Classical Heisenberg spins on the hcp lattice, with J₁, J₁′, J₃, J₄ and J₅

The infinite hcp lattice consists of the integer points (x, y, z) with x − y ≡ 0 mod 3 for even z and x − y ≡ 1 mod 3 for odd z, with metric R² = x² + xy + y² + 2z². Each site has a classical unit vector S in three dimensions, and H = Σ J Sᵢ·Sⱼ, counting each pair once, with couplings labelled by symmetry class.

class | R² | example | pairs per site
1 | 3 | (0,0,0) to (1,1,0), Δz = 0 | 3
1′ | 3 | (0,0,0) to (1,0,1), Δz = ±1 | 3
3 | 8 | (0,0,0) to (0,0,2) | 1
4 | 9 | (0,0,0) to (2,1,1), Δz = ±1 | 6
5 | 11 | (0,0,0) to (1,1,2) | 6

Bound the ground-state energy per site, E₀, for (J₁, J₁′, J₃, J₄, J₅) = (10, −5, −5, −4, 10), (8, 7, 4, 2, −3), (6, −3, 2, −2, 2) and (3, −3, −2, 1, 1).

Decimal bounds are rounded outwards (lower ones down, upper ones up). The field that saturates the spins is rounded up, and gaps come from the printed bounds.

The Luttinger–Tisza method relaxes |S| = 1 on every site to ⟨|S|²⟩ = 1 on average. The energy is then a quadratic form in Fourier modes, so E₀ ≥ min λ(k), where λ is the lowest eigenvalue of Λ = ½ Σ J e^(ik·r), summed over the separations r from one sublattice to another. Here k·r = ux + vy + wz, and the sublattices are those of (0,0,0) and (1,0,1). The nonzero upper entries are
Λ₁₁ = Λ₂₂ = J₁(cos(2u−v) + cos(u+v) + cos(u−2v)) + J₃ cos 2w + J₅(cos(2u−v+2w) + cos(2u−v−2w) + cos(u+v+2w) + cos(u+v−2w) + cos(u−2v+2w) + cos(u−2v−2w))
Λ₁₂ = (1/2)J₁′(e^(i(u+w)) + e^(i(u−w)) + e^(i(−v+w)) + e^(i(−v−w)) + e^(i(−u+v+w)) + e^(i(−u+v−w))) + (1/2)J₄(e^(i(3u−v+w)) + e^(i(3u−v−w)) + e^(i(2u+v+w)) + e^(i(2u+v−w)) + e^(i(u−3v+w)) + e^(i(u−3v−w)) + e^(i(−u−2v+w)) + e^(i(−u−2v−w)) + e^(i(−2u+3v+w)) + e^(i(−2u+3v−w)) + e^(i(−3u+2v+w)) + e^(i(−3u+2v−w)))

Symmetric points of the zone, with some exact eigenvalues, are:
k₁ = (0°, 0°, 0°): 3J₁ − 3J₁′ + J₃ − 6J₄ + 6J₅, 3J₁ + 3J₁′ + J₃ + 6J₄ + 6J₅
k₂ = (0°, 0°, 90°): 3J₁ − J₃ − 6J₅ (×2)
k₃ = (120°, 0°, 0°): (2J₃ − 3J₁ − 6J₅)/2 (×2)
k₄ = (60°, −60°, 0°): J₃ − J₁ − J₁′ − 2J₄ − 2J₅, J₁′ + J₃ + 2J₄ − J₁ − 2J₅
k₅ = (120°, 0°, 90°): (6J₅ − 3J₁ − 2J₃)/2 (×2)
k₆ = (120°, 60°, 90°): 2J₅ − J₁ − J₃ (×2)

For (10, −5, −5, −4, 10), in terms of each class's mean C = ⟨Sᵢ·Sⱼ⟩, the energy per site is E = 30C₁ − 15C₁′ − 5C₃ − 24C₄ + 60C₅ ≥ −134. A squared sum of the spins a, b, c, … of a cluster is never negative, and averaging it over the cluster's symmetry images constrains these means. Brackets give the classes of its pairs. Elaborate squares can do better than simple ones, but are listed only where they match the best bound from λ.
On the triangle a (0,0,0), b (−1,2,0), c (1,1,2) [ab in class 1; ac, bc in 5], L₁ = ⟨|a + b + c|²⟩ = 3 + 2C₁ + 4C₅ ≥ 0.
On the tetrahedron a (0,0,0), b (1,1,0), c (−1,2,0), d (0,−1,1) [ab, ac, bc in 1; ad in 1′; bd, cd in 4], ⟨|a + b + c − d|²⟩ = 4 + 6C₁ − 2C₁′ − 4C₄, so L₂ = 2 + 3C₁ − C₁′ − 2C₄ ≥ 0.
On the rectangle a (0,0,0), b (1,1,0), c (0,0,2), d (1,1,2) [ab, cd in 1; ac, bd in 3; ad, bc in 5], ⟨|b + c − a − d|²⟩ = 4 − 4C₁ − 4C₃ + 4C₅, so L₃ = 1 − C₁ − C₃ + C₅ ≥ 0.
On the tetrahedron a (0,0,0), b (−1,2,0), c (0,−1,1), d (1,1,2) [ab in 1; ac in 1′; bc, cd in 4; ad, bd in 5], ⟨|a + b − c + d|²⟩ = 4 + 2C₁ − 2C₁′ − 4C₄ + 4C₅, so L₄ = 2 + C₁ − C₁′ − 2C₄ + 2C₅ ≥ 0.
On the tetrahedron a (0,0,0), b (1,1,0), c (1,0,1), d (2,−1,2) [ab in 1; ac, bc, cd in 1′; ad, bd in 5], ⟨|a + b − c + d|²⟩ = 4 + 2C₁ − 6C₁′ + 4C₅, so L₅ = 2 + C₁ − 3C₁′ + 2C₅ ≥ 0. So E + 113/2 = (17/2)L₁ + (5/2)L₂ + 5L₃ + (19/2)L₄ + L₅ ≥ 0.
In floating point, λ = 46, −25, −50, −48, 20, 15 at the symmetric points. The least found is −50.0373, at k = (120°, 2.6°, 0°). A grid of N steps along each reciprocal period misses at most B(2π/N)²/8, where B sums bounds on Λ's second derivatives in those phases. With B = 3313/12, the grids N = 8, 64, 8192 (refined only where needed, in interval arithmetic) have the least λ = −49.4975, −50.0302, −50.0373, and so prove E₀ ≥ −70.8, −50.37, −50.0374, in 0.9 s.
Coplanar spins at azimuth k·r + φ on the site at r (one φ for each sublattice), with k = (120°, 2.6°, 0°), φ = (0°, 60°), all at polar angle 90° (as whenever none is given), have C = (−0.498998, 0.025847, 1, −0.010842, −0.498998) and E ≤ −50.0373. So −50.0374 ≤ E₀ ≤ −50.0373. Relative to the size of the upper bound, the gaps were 168% (bonds), 13% (squares) and 0.00020% (Luttinger–Tisza, all from the grid and rounding). The lower bound used only ⟨|S|²⟩ = 1, so it holds for every mode. The uniform mode has eigenvalue 46, so at magnetization M, E ≥ −50.0374 + 96.0374M², and a field h ≥ 192.08, which adds −hM, saturates the spins.

For (8, 7, 4, 2, −3), E = 24C₁ + 21C₁′ + 4C₃ + 12C₄ − 18C₅ ≥ −79.
On the sites of L₃, ⟨|b + d − a − c|²⟩ = 4 − 4C₁ + 4C₃ − 4C₅, so L₆ = 1 − C₁ + C₃ − C₅ ≥ 0.
On the triangular bipyramid a (1,0,−1), b (2,−1,0), c (0,0,0), d (1,1,0), e (1,0,1) [bc, bd, cd in 1; ab, ac, ad, be, ce, de in 1′; ae in 3], L₇ = ⟨|a + b + c + d + e|²⟩ = 5 + 6C₁ + 12C₁′ + 2C₃ ≥ 0.
On a (1,0,−1), b (1,1,0), c (2,2,0), d (0,3,0), e (1,0,1) [bc, bd, cd in 1; ab, be in 1′; ae in 3; ac, ad, ce, de in 4], L₈ = ⟨|2a + b + c + d + 2e|²⟩ = 11 + 6C₁ + 8C₁′ + 8C₃ + 16C₄ ≥ 0.
On a (0,0,0), b (1,1,0), c (−1,2,0), d (0,0,2), e (1,1,2), f (−1,2,2) [ab, ac, bc, de, df, ef in 1; ad, be, cf in 3; ae, af, bd, bf, cd, ce in 5], ⟨|d + e + f − a − b − c|²⟩ = 6 + 12C₁ − 6C₃ − 12C₅, so L₉ = 1 + 2C₁ − C₃ − 2C₅ ≥ 0. So E + 25 = 3L₆ + (5/4)L₇ + (3/4)L₈ + (15/2)L₉ ≥ 0.
Here λ = −23, 38, 1, −9, −25, −18 at the symmetric points. The least found is −25, at k₅.
Coplanar spins with k = (120°, 0°, 90°), φ = (0°, 0°) have C = (−1/2, 0, −1, 0, 1/2) and E = −25. So E₀ = −25. The gaps were 216% (bonds) and 0 (squares).

For (6, −3, 2, −2, 2), E = 18C₁ − 9C₁′ + 2C₃ − 12C₄ + 12C₅ ≥ −53.
On a (0,0,0), b (1,1,0), c (−1,2,0), d (0,0,2), e (1,1,2) [ab, ac, bc, de in 1; ad, be in 3; ae, bd, cd, ce in 5], L₁₀ = ⟨|a + b + c + d + e|²⟩ = 5 + 8C₁ + 4C₃ + 8C₅ ≥ 0. So E + 17 = (1/6)L₁ + (10/3)L₂ + (8/3)L₄ + L₅ + (1/2)L₁₀ ≥ 0.
Here λ = 11, 4, −13, −15, −5, −4 at the symmetric points. The least found is −15, at k₄. With B = 1207/12, the grids N = 8, 64, 8192 each have the least λ = −15, and so prove E₀ ≥ −22.8, −15.13, −15.0001, in 0.5 s.
Collinear spins with k = (−60°, 60°, 0°), φ = (0°, 60°) have C = (−1/3, 1/3, 1, 1/3, −1/3) and E = −15. So −15.0001 ≤ E₀ ≤ −15. The gaps were 253% (bonds), 13% (squares) and 0.00067% (Luttinger–Tisza, all from the grid and rounding).

For (3, −3, −2, 1, 1), E = 9C₁ − 9C₁′ − 2C₃ + 6C₄ + 6C₅ ≥ −32.
On the sites of L₂, ⟨|a + b + c + d|²⟩ = 4 + 6C₁ + 2C₁′ + 4C₄, so L₁₁ = 2 + 3C₁ + C₁′ + 2C₄ ≥ 0.
On (−1,2,0), (2,1,1), (0,0,2) [ab, bc in 4; ac in 5], L₁₂ = ⟨|a + b + c|²⟩ = 3 + 4C₄ + 2C₅ ≥ 0. So E + 41/3 = (10/3)L₅ + (4/3)L₉ + L₁₁ + L₁₂ + (2/3)(1 − C₃) ≥ 0.
Here λ = 10, 5, −19/2, −8, 1/2, 1 at the symmetric points. The least found is −12, at k = (90°, 0°, 0°). With B = 653/12, the grids N = 8, 64, 8192 each have the least λ = −12, and so prove E₀ ≥ −16.2, −12.066, −12.0001, in 0.5 s.
Coplanar spins with k = (90°, 0°, 0°), φ = (0°, 0°) have C = (−1/3, 1/3, 1, −1/3, −1/3) and E = −12. So −12.0001 ≤ E₀ ≤ −12. The gaps were 167% (bonds), 14% (squares) and 0.00083% (Luttinger–Tisza, all from the grid and rounding).